Finite-size gap criteria for a spin-2 chain with a deformed double valence bond

On an infinite chain with the spin-2 states |2⟩, |1⟩, |0⟩, |−1⟩, |−2⟩, Ω has amplitudes ⋯A(s₁)A(s₂)⋯, where
A(2) = [[0,0,2], [0,0,0], [0,0,0]]
A(1) = [[0,1,0], [0,0,−1], [0,0,0]]
A(0) = [[1,0,0], [0,−1,0], [0,0,1]]
A(−1) = [[0,0,0], [−1,0,0], [0,1,0]]
A(−2) = [[0,0,0], [0,0,0], [1,0,0]]
In H = Σhᵢ, each h projects 2 adjacent sites on the kernel of their density matrix in Ω. Bound the bulk gap Δ.

All bounds are rounded outwards (lower ones down, upper ones up). The percentage width comes from the printed bounds, as does the percentage after “at least”, which is rounded down.

The entries of A(s₁)A(s₂) give the 2-site states that occur in Ω:
(1,1): 2|2,−2⟩ − |1,−1⟩ + |0,0⟩
(1,2): 2|2,−1⟩ − |1,0⟩ + |0,1⟩
(1,3): 2|2,0⟩ − |1,1⟩ + 2|0,2⟩
(2,1): −|1,−2⟩ + |0,−1⟩ − |−1,0⟩
(2,2): −|1,−1⟩ + |0,0⟩ − |−1,1⟩
(2,3): −|1,0⟩ + |0,1⟩ − 2|−1,2⟩
(3,1): |0,−2⟩ − |−1,−1⟩ + |−2,0⟩
(3,2): |0,−1⟩ − |−1,0⟩ + |−2,1⟩
(3,3): |0,0⟩ − |−1,1⟩ + 2|−2,2⟩
They span 9 of 25 dimensions. Products of length 2 span all 3×3 matrices and 3 sites have exactly 9 zero-energy states. So on any longer stretch those differ only by their end indices, and Ω is the infinite chain's only one. The range of h is the orthogonal complement, spanned by these orthogonal vectors (squared norms in brackets):
φ₁ = |2,2⟩ (1); φ₂ = |2,1⟩ (1); φ₃ = |1,2⟩ (1); φ₄ = |−1,−2⟩ (1); φ₅ = |−2,−1⟩ (1); φ₆ = |−2,−2⟩ (1)
φ₇ = |2,0⟩ − |0,2⟩ (2); φ₈ = |2,0⟩ + 4|1,1⟩ + |0,2⟩ (18)
φ₉ = |1,0⟩ + |0,1⟩ (2); φ₁₀ = |2,−1⟩ + |1,0⟩ − |0,1⟩ − |−1,2⟩ (4)
φ₁₁ = |2,−2⟩ − 2|0,0⟩ − 2|−1,1⟩ (9); φ₁₂ = 4|2,−2⟩ + 18|1,−1⟩ + 10|0,0⟩ − 8|−1,1⟩ − 9|−2,2⟩ (585)
φ₁₃ = |0,−1⟩ + |−1,0⟩ (2); φ₁₄ = 2|1,−2⟩ + |0,−1⟩ − |−1,0⟩ − 2|−2,1⟩ (10)
φ₁₅ = |0,−2⟩ + |−1,−1⟩ (2); φ₁₆ = |0,−2⟩ − |−1,−1⟩ − 2|−2,0⟩ (6)

H² is H plus anticommutators, and only those of overlapping terms can be negative. Projectors obey {h₁,h₂} ≥ −c(h₁ + h₂), where c² is the largest eigenvalue x < 1 of h₁h₂. Its distinct blocks with such an x above 0, with the inner products of the unnormalized vectors:
φ₁|0⟩, φ₂|1⟩, φ₇|2⟩, φ₈|2⟩ against |0⟩φ₁, |1⟩φ₃, |2⟩φ₇, |2⟩φ₈: [[0,0,1,1], [0,0,0,4], [−1,0,−1,1], [1,4,−1,1]]; (81x − 16)(x − 1)³ = 0; x = 16/81
φ₁|−1⟩, φ₂|0⟩, φ₃|0⟩, φ₇|1⟩, φ₈|1⟩, φ₉|2⟩, φ₁₀|2⟩ against |−1⟩φ₁, |0⟩φ₂, |0⟩φ₃, |1⟩φ₇, |1⟩φ₈, |2⟩φ₉, |2⟩φ₁₀: [[0,0,0,0,0,0,1], [0,0,0,0,0,1,1], [0,0,0,1,1,0,0], [0,−1,0,0,0,1,−1], [0,1,0,0,16,1,−1], [0,0,1,−1,1,0,0], [−1,0,−1,−1,1,0,−1]]; (x − 1)⁴(1296x³ − 1033x² + 125x − 4) = 0; x = 0.6575
On the 15 states connected to |2,2,−2⟩ h₁ and h₂ have ranks 9 and 9; x = 0.5590
On the 18 states connected to |2,1,−2⟩ h₁ and h₂ have ranks 10 and 10; x = 0.5033
On the 19 states connected to |2,0,−2⟩ h₁ and h₂ have ranks 10 and 10; x = 0.5502
On the 18 states connected to |2,−1,−2⟩ h₁ and h₂ have ranks 10 and 10; x = 0.6518
On the 15 states connected to |2,−2,−2⟩ h₁ and h₂ have ranks 9 and 9; (x − 1)⁴(950625x⁵ − 1018900x⁴ + 321850x³ − 36240x² + 1369x − 16) = 0; x = 0.6175
φ₄|0⟩, φ₅|0⟩, φ₆|1⟩, φ₁₃|−2⟩, φ₁₄|−2⟩, φ₁₅|−1⟩, φ₁₆|−1⟩ against |0⟩φ₄, |0⟩φ₅, |1⟩φ₆, |−2⟩φ₁₃, |−2⟩φ₁₄, |−1⟩φ₁₅, |−1⟩φ₁₆: [[0,0,0,0,0,0,−2], [0,0,0,1,−1,0,0], [0,0,0,0,−2,0,0], [1,0,0,0,0,1,1], [1,0,2,0,−4,−1,−1], [0,1,0,0,0,1,−1], [0,1,0,−2,−2,−1,1]]; (x − 1)⁴(225x³ − 166x² + 29x − 1) = 0; x = 0.4960
φ₅|−1⟩, φ₆|0⟩, φ₁₅|−2⟩, φ₁₆|−2⟩ against |−1⟩φ₄, |0⟩φ₆, |−2⟩φ₁₅, |−2⟩φ₁₆: [[0,0,1,−1], [0,0,0,−2], [1,1,0,0], [−1,1,−2,−2]]; (9x − 1)(x − 1)³ = 0; x = 1/9
So c ≤ 0.811: H² ≥ (1 − 2c)H has coefficient −0.622 and fails.

Finite-size criteria. Let εₘ be the least nonzero level of m consecutive terms. Here ε₄ ≥ 0.1290, so for weights wⱼ the translates of (Σwⱼhⱼ)² sum to at least ε₄(Σwⱼ)²H/4, by Cauchy–Schwarz. That sum counts the products of terms n apart with weight qₙ = Σwⱼwⱼ₊ₙ. Compared with q₁H², it lacks only products of commuting terms, which are ≥ 0, and h² = h bounds its excess.
Knabe's flat weights: w = (1, 1, 1, 1), q = (4, 3, 2, 1), so 3H² + H ≥ (4²/4)·0.1290H, which is empty unless ε₄ > 1/4.
Gosset and Mozgunov's j(m + 1 − j): w = (2, 3, 3, 2), q = (26, 21, 12, 4), so 21H² + 5H ≥ (10²/4)·0.1290H, which is empty unless ε₄ > 1/5.

The transfer map E(X) = ΣA(s)XA(s)ᵀ is [[1,1,4], [1,1,1], [1,1,1]] on X₁₁,X₂₂,X₃₃, [[−1,−1], [−1,−1]] on X₁₂,X₂₃ (likewise transposed) and 1 on X₁₃ (likewise transposed). From (x + 2)²x³(x − 1)²(x² − 3x − 3) = 0 its top eigenvalue is λ = (3 + √21)/2, with left eigenvector L = diag(1, 1, 1.791) and right R = diag(1, 0.5583, 0.5583). The next in modulus is −2, so the correlation length is 1.56.

Upper bound. Superpose, with phases zˣ = e^(ikx), the states in which site x has B in place of A, where B(2) = e₁₂ − e₂₃, B(1) = 2e₁₁ + 2e₃₃, B(0) = −2e₂₁ + 2e₃₂, B(−1) = 4e₃₁, B(−2) = 0 in matrix units eᵢⱼ. A term of H feels only the copies with B under it, and each φ with N ≠ 0 contributes (from unrounded λ, L and R, here and below):
φ | N = ⟨φ|BA + zAB⟩ | tr(N†LNR)/‖φ‖²
φ₂ | (−1+4z)e₁₃ | 9.490 − 4.466 cos k
φ₃ | (4−z)e₁₃ | 9.490 − 4.466 cos k
φ₇ | (−1+3z)e₁₂ + (3−z)e₂₃ | 5.583 − 3.350 cos k
φ₈ | (7+5z)e₁₂ + (−5−7z)e₂₃ | 4.590 + 4.342 cos k
φ₉ | 2e₁₁ + (−2−2z)e₂₂ + 2ze₃₃ | 6.233 + 2.233 cos k
φ₁₀ | (1+4z)e₁₁ + (1−z)e₂₂ + (−4−z)e₃₃ | 8.779 + 3.721 cos k
φ₁₁ | 3e₂₁ + (−4−4z)e₃₂ | 4.556 + 3.556 cos k
φ₁₂ | (−24−36z)e₂₁ + (−16+11z)e₃₂ | 3.844 + 2.352 cos k
φ₁₃ | (2+2z)e₃₁ | 7.165 + 7.165 cos k
φ₁₄ | (−2+2z)e₃₁ | 1.433 − 1.433 cos k
The sum 61.16 + 9.654 cos k, over λ²tr(LR) = 36.77, is the energy per site: 1.401 at k = π. Copies 0,1,2,3 sites apart overlap by 4.72, −1.89, 1.12, −0.592, and the Fourier sum of all overlaps is the squared norm per site, 13.26. So Δ ≤ 0.106. The single mode Σₓe^(ikx)(Oₓ − ⟨O⟩)Ω with O = Sᶻ and k = π gives 0.382. Optimizing B on 1, 2, 3 sites (36, 180, 900 parameters, 7 s) gives Δ ≤ 0.106, 0.0912, 0.0900 at k = π.

The lower bounds from each length follow, but no length makes a finite-size criterion positive. A semidefinite program also finds a γ for which H² − γH splits into positive m-term pieces and positive distant products, so Δ ≥ γ.
m | largest matrix | εₘ ≥ | unknowns in the program | γ | seconds
2 | 19 | 0.1891 | 21 | fails (≈ −0.47) | 0.06
3 | 85 | 0.1510 | 768 | 0.0453 | 0.9
4 | 381 | 0.1290 | – | not run | 0.5

So 0.0453 ≤ Δ ≤ 0.0900, a width of 50% of the upper bound. The level ε₄ exceeds Δ by at least 43%.

Multiplying A(0) by t and rebuilding h gives these brackets, from γ on 3 terms and B on 2 sites:
t | correlation length | Δ
1/3 | 1.83 | 0 to 0.0469
1/2 | 1.47 | 0.0158 to 0.0894
1 | 1.56 | 0.0453 to 0.0912
2 | 3.27 | 0 to 0.0307
3 | 6.07 | 0 to 0.0101